Boundary terms in a cluster bound for the t–J model on the diamond chain at n = 2/3

Spin-½ electrons move on an infinite one-dimensional lattice with sites A, B and C in each cell, and the operators c are projected so that no site is doubly occupied. Each cell's bonds, with the far end's cell offset in brackets, are A–B, A–C, B–A(1), C–A(1). Coordination numbers are 4 for A, and 2 for B and C.

  H = Σ_bonds [−t T_ij + J(S_i·S_j − (1/4) n_i n_j)],

with T_ij = Σ_σ (c†_iσ c_jσ + h.c.), n_i = n_i↑ + n_i↓ and S_i the spin at i. Here t = 1 and J = 0.4. There are n = 2/3 electrons per site, or 2 per cell, and e is the ground-state energy per site.

Take the cluster A0 B0 C0 A1 B1 C1 A2 B2, with sites numbered 1 to 8 in that order. Sites are named by position, so B1 is site B of cell 1. Which equalities between the means of equivalent operators raise its lower bound on e most, starting from equal weights?

Bounds are rounded outwards (lower ones down, upper ones up). Gaps and percentages come from the printed numbers.

Averaging a ground state over the lattice's symmetries keeps its energy and gives equivalent terms equal means. The equivalent sites are B ~ C. So if a cluster operator h has the same total coefficient, for each type of term, as one cell of H − μ Σ n_i, then 3e − 2μ = ⟨h⟩, which is at least the lowest level λ of h over all sectors of particle number and Sᶻ. Each bound has its own best μ, and a cluster's means refer to a mixture of the lowest states of h with the right density. The cluster has the bonds 12 13 24 34 45 46 57 67 78. Equal weights give
  h = −(4/9)(T_12 + T_13 + T_24 + T_34 + T_45 + T_46 + T_57 + T_67 + T_78) + (8/45)(S_1·S_2 + S_1·S_3 + S_2·S_4 + S_3·S_4 + S_4·S_5 + S_4·S_6 + S_5·S_7 + S_6·S_7 + S_7·S_8) − (2/45)(n_1 n_2 + n_1 n_3 + n_2 n_4 + n_3 n_4 + n_4 n_5 + n_4 n_6 + n_5 n_7 + n_6 n_7 + n_7 n_8) − μ[(1/3)(n_1 + n_4 + n_7) + 0.4(n_2 + n_3 + n_5 + n_6 + n_8)],
and e ≥ −0.8092 at μ ≈ 1.19. The largest sector has 560 states. Some of the means that should agree are (uncertified)
  T_12 0.602, T_13 0.602, T_24 0.468, T_34 0.468, T_45 0.509, T_46 0.509, T_57 0.548, T_67 0.548, T_78 0.503;
  S_1·S_2 −0.190, S_1·S_3 −0.190, S_2·S_4 −0.085, S_3·S_4 −0.085, S_4·S_5 −0.074, S_4·S_6 −0.074, S_5·S_7 −0.104, S_6·S_7 −0.104, S_7·S_8 −0.106;
  n_1 n_2 0.311, n_1 n_3 0.311, n_2 n_4 0.325, n_3 n_4 0.325, n_4 n_5 0.326, n_4 n_6 0.326, n_5 n_7 0.326, n_6 n_7 0.326, n_7 n_8 0.416;
  n_1 0.584, n_4 0.546, n_7 0.563;
  n_2 0.671, n_3 0.671, n_5 0.699, n_6 0.699, n_8 0.850.

Upper bounds come from trial states. Uncorrelated sites, filled at random, have energy −8/135. A Fermi sea with one fixed spin direction on each site (a net spin of 0.33 per site) gives e ≤ −0.6002. Matrix-product states of bond dimension 16, 40 and 100 give e ≤ −0.7594, −0.7595 and −0.7596. A gap is the distance from a lower bound to −0.7596, relative to the energy −8/135 + 0.7596 ≈ 0.7003 gained over the uncorrelated sites.

If operators F and G are equivalent in the lattice, a multiple of F − G may be added to h, and the best one forces ⟨F⟩ = ⟨G⟩. We write S_ij = ½ c†_i σ c_j + h.c. (σ being the Pauli matrices). For the five types of operator whose means disagree most, among simple ones on up to three orbitals, imposing just the most violated relation gives
  n_2 T_13 − n_3 T_24, with mean 0.184: e ≥ −0.8084;
  n_8 − n_3, with mean 0.179: e ≥ −0.8055;
  S_2·S_34 − S_2·S_13, with mean 0.171: e ≥ −0.8050;
  n_8 T_67 − n_6 T_24, with mean 0.165: e ≥ −0.8069;
  n_8 T_57 − n_5 T_24, with mean 0.165: e ≥ −0.8069.
Each step below makes such trials and keeps the best, reoptimizing all coefficients. An arrow is a translation, and ~ another symmetry.
step | F | G | their sites | ⟨F⟩, ⟨G⟩ before | both after | lower bound | its rise as a share of the starting gap
1 | S_2·S_34 | S_2·S_13 | B0 C0 A1 ~ B0 A0 C0 | −0.167, −0.338 | −0.235 | −0.8050 | 8.5%
2 | n_8 | n_2 | B2 → B0 | 0.848, 0.650 | 0.743 | −0.7982 | 14%
3 | n_5 T_78 | n_5 T_24 | B1 A2 B2 ~ B1 B0 A1 | 0.539, 0.351 | 0.417 | −0.7902 | 16%
4 | n_8 T_67 | n_2 T_46 | B2 C1 A2 ~ B0 A1 C1 | 0.554, 0.357 | 0.425 | −0.7859 | 8.7%
5 | S_3·S_4 | S_1·S_3 | C0 A1 ~ A0 C0 | −0.039, −0.214 | −0.070 | −0.7839 | 4.0%
6 | n_2 T_13 | n_6 T_45 | B0 A0 C0 ~ C1 A1 B1 | 0.459, 0.330 | 0.383 | −0.7815 | 4.8%
7 | n_6 T_57 | n_5 T_46 | C1 B1 A2 ~ B1 A1 C1 | 0.428, 0.330 | 0.368 | −0.7805 | 2.0%
8 | n_6 T_27 | n_2 T_16 | C1 B0 A2 ~ B0 A0 C1 | −0.110, −0.195 | −0.141 | −0.7799 | 1.2%
9 | n_6 n_7 | n_3 n_4 | C1 A2 → C0 A1 | 0.378, 0.323 | 0.343 | −0.7795 | 0.8%
10 | T_78 | T_13 | A2 B2 ~ A0 C0 | 0.538, 0.487 | 0.512 | −0.7786 | 1.8%
11 | n_2 n_3 | n_5 n_6 | B0 C0 → B1 C1 | 0.503, 0.450 | 0.481 | −0.7779 | 1.4%
12 | n_3 T_48 | n_8 T_37 | C0 A1 B2 ~ B2 C0 A2 | −0.126, −0.172 | −0.139 | −0.7777 | 0.4%

At step 3 the largest mismatch, 0.207 between S_3·S_4 and S_1·S_3, would have gained 0.0034, against 0.0080 for the one kept. Steps 1, 3, 4, 6, 7, 8, 11 and 12 bring in operators that h did not contain. Rounded to three decimals, the final certificate, at μ = 0.874, adds to h
  0.272(S_2·S_34 − S_2·S_13) + 0.255(n_8 − n_2) + 0.164(n_5 T_78 − n_5 T_24) + 0.14(n_8 T_67 − n_2 T_46) + 0.099(S_3·S_4 − S_1·S_3) + 0.192(n_2 T_13 − n_6 T_45) + 0.057(n_6 T_57 − n_5 T_46) + 0.029(n_6 T_27 − n_2 T_16) + 0.124(n_6 n_7 − n_3 n_4) + 0.122(T_78 − T_13) + 0.076(n_2 n_3 − n_5 n_6) + 0.028(n_3 T_48 − n_8 T_37).
With 0, 1, 2, … electrons the lowest levels are about 0.00, −1.48, −2.73, −3.56, −4.02, −4.081, −4.081, −4.081, −3.67. The proved minimum gives e ≥ [−4.0811 + 0.874 × 2]/3 = −0.7777.

Optimizing the weights of H's terms imposes 30 relations and gives −0.7744. Whole families add to that:
family | more relations | lower bound | share of that gap closed
+ T_ij | 10 | −0.7734 | 6.8%
+ n_k n_i n_j | 33 | −0.7739 | 3.4%
+ n_i n_j | 10 | −0.7741 | 2.0%
+ the families on up to two orbitals together | 30 | −0.7733 | 7.4%
The single families' largest mismatches at the optimized weights are T_48 −0.165 against T_15 −0.216; n_4 n_6 n_8 0.240 against n_1 n_2 n_6 0.232; n_4 n_8 0.407 against n_1 n_5 0.398.
The family S_i·S_j, with ten relations, gains next to nothing alone and has no row. The last row took 8 s from a warm start, and the twelve chosen relations reach 88% of its gain over their starting point.

The gap 0.0137 of the best bound splits among the terms of H by the difference of their uncertified means:
term | coefficient per site | mean in the bound | in the best trial state | part of the gap
T_ij | −4/3 | 0.50788 | 0.50177 | 0.00815
S_i·S_j | 8/15 | −0.09224 | −0.08341 | 0.00471
n_i n_j | −2/15 | 0.35167 | 0.34560 | 0.00081
These approximate parts add up to 0.01367.

Result: −0.7733 ≤ e ≤ −0.7596, a gap of 2.0%. The lower bound comes from adding the families on up to two orbitals together, by a separate certificate that is not shown. The best mean-field energy found, −0.6002, is too high by 0.1594 to 0.1731.